Bottom of the lowest band, from local energies, in a simple cubic lattice with space group Pn3̄m

A particle in the infinite continuum has H = −∇² + V, where

V = 1.5 C₁
C₁ = sin 2x sin 2y cos z + cyclic

Lengths are in units of a/2π and energies of (2πħ/a)²/2m, for a cube of side a. Reciprocal vectors G = (h, j, l) have integer entries, and |G|² = h² + j² + l². Bound the least energy E₀, which is measured from V's mean. “+ cyclic” adds the two images, under x → y → z → x, of all the terms before it in its sum.

Bounds and percentage ranges are rounded outwards (lower limits down, upper ones up). Percentages come from the printed numbers.

Term by term V ≥ −(1.5×3) = −4.5, and subdividing the cell proves V ≥ v = −3.35. To improve on E₀ ≥ −3.35, write H = (∇ + ∇S)†·(∇ + ∇S) + ε, with S real and periodic. Here ε = V + ∇²S − |∇S|² is the local energy of exp(−S). The first term is nonnegative and annihilates exp(−S), so min ε ≤ E₀ ≤ max ε (Barta).

Build S from C₁. Each symmetrized wave C below has −∇²C = tC, so its coefficient in ∇Cᵢ·∇Cⱼ is that in CᵢCⱼ times (tᵢ + tⱼ − t)/2.

wave | t | size at most
C₁ | 9 | 3
C₂ = cos(x + y) − cos(x − y) + cyclic | 2 | 6
C₃ = cos 2x + cos 2y + cos 2z | 4 | 3
C₄ = sin 3x sin y + sin 3x sin z + cyclic | 10 | 6
C₅ = cos 4x + cos 4y + cos 4z | 16 | 3
C₆ = cos 4x sin y sin z + cyclic | 18 | 3
C₇ = cos(3x + 3y) − cos(3x − 3y) + cyclic | 18 | 6
C₈ = cos 4x cos 2y + cos 4x cos 2z + cyclic | 20 | 6
C₉ = cos 4x sin 3y sin z + cos 4x sin y sin 3z + cyclic | 26 | 6
C₁₀ = cos(4x + 4y) + cos(4x − 4y) + cyclic | 32 | 6
C₁₁ = cos 4x sin 3y sin 3z + cyclic | 34 | 3
C₁₂ = cos 4x cos 4y cos 2z + cyclic | 36 | 3

C₁² = 3/8 − (1/8) C₂ + (1/8) C₃ + (1/4) C₄ − (1/4) C₅ − (1/4) C₆ − (1/8) C₇ − (1/8) C₈ − (1/4) C₉ + (1/16) C₁₀ − (1/4) C₁₁ + (1/8) C₁₂, so |∇C₁|² = 27/8 − C₂ + (7/8) C₃ + C₄ − (1/4) C₅ + (1/8) C₈ + C₉ − (7/16) C₁₀ + 2 C₁₁ − (9/8) C₁₂

For S = s₁C₁, ε has mean −3.375 s₁², and its terms include C₁ times 1.5 − 9 s₁.

The coefficient 1/6 would make ∇²S cancel V. Tuned for a term-by-term estimate, S = 0.16 C₁ gives
ε = −0.0864 + 0.06 C₁ + 0.0256 C₂ − 0.0224 C₃ − 0.0256 C₄ + 0.0064 C₅ − 0.0032 C₈ − 0.0256 C₉ + 0.0112 C₁₀ − 0.0512 C₁₁ + 0.0288 C₁₂.
The waves add up to at most 1.05360 in size, so E₀ ≥ −1.1400.

Subdivision proves −0.4203 ≤ ε ≤ 0.134 everywhere.

Since min ε is concave in S, it can be maximized numerically, and then proved by subdivision. The listed waves join S in order of their terms' sizes in the last ε above. The shortfall is measured from the upper end of −0.0962 ≤ E₀ ≤ −0.0961, which Ritz's method and a Schur complement give in 683 fully symmetric functions (the ground state is positive, so it has that symmetry).

waves in S | rounded coefficient of C₁ | E₀ ≥ | relative shortfall | time
C₁ | 0.16 | −0.4191 | 336% | 0.2 s
+ C₂, C₄ | 0.16 | −0.3073 | 220% | 0.8 s
+ C₉, C₁₁, C₁₂ | 0.17 | −0.1765 | 84% | 0.6 s
+ C₃, C₅, C₆, C₇, C₈, C₁₀ | 0.17 | −0.1285 | 34% | 0.6 s

Add one wave to C₁ and optimize again, for six of the eleven others. C₂ with a rounded coefficient of 0.018 gives E₀ ≥ −0.3298 (removing 28% of the shortfall), C₃ with 0.0077 gives −0.4012 (5.5%), C₄ with −0.0056 gives −0.3384 (25%), C₉ with −0.0025 gives −0.3855 (10%), C₁₁ with −0.0026 gives −0.2576 (50%) and C₁₂ with 0.0025 gives −0.3281 (28%).

Second-order perturbation theory gives −1.5²×(3/8)/9 ≈ −0.09375, which is provably too high, by 2.4% to 2.6% of |E₀|.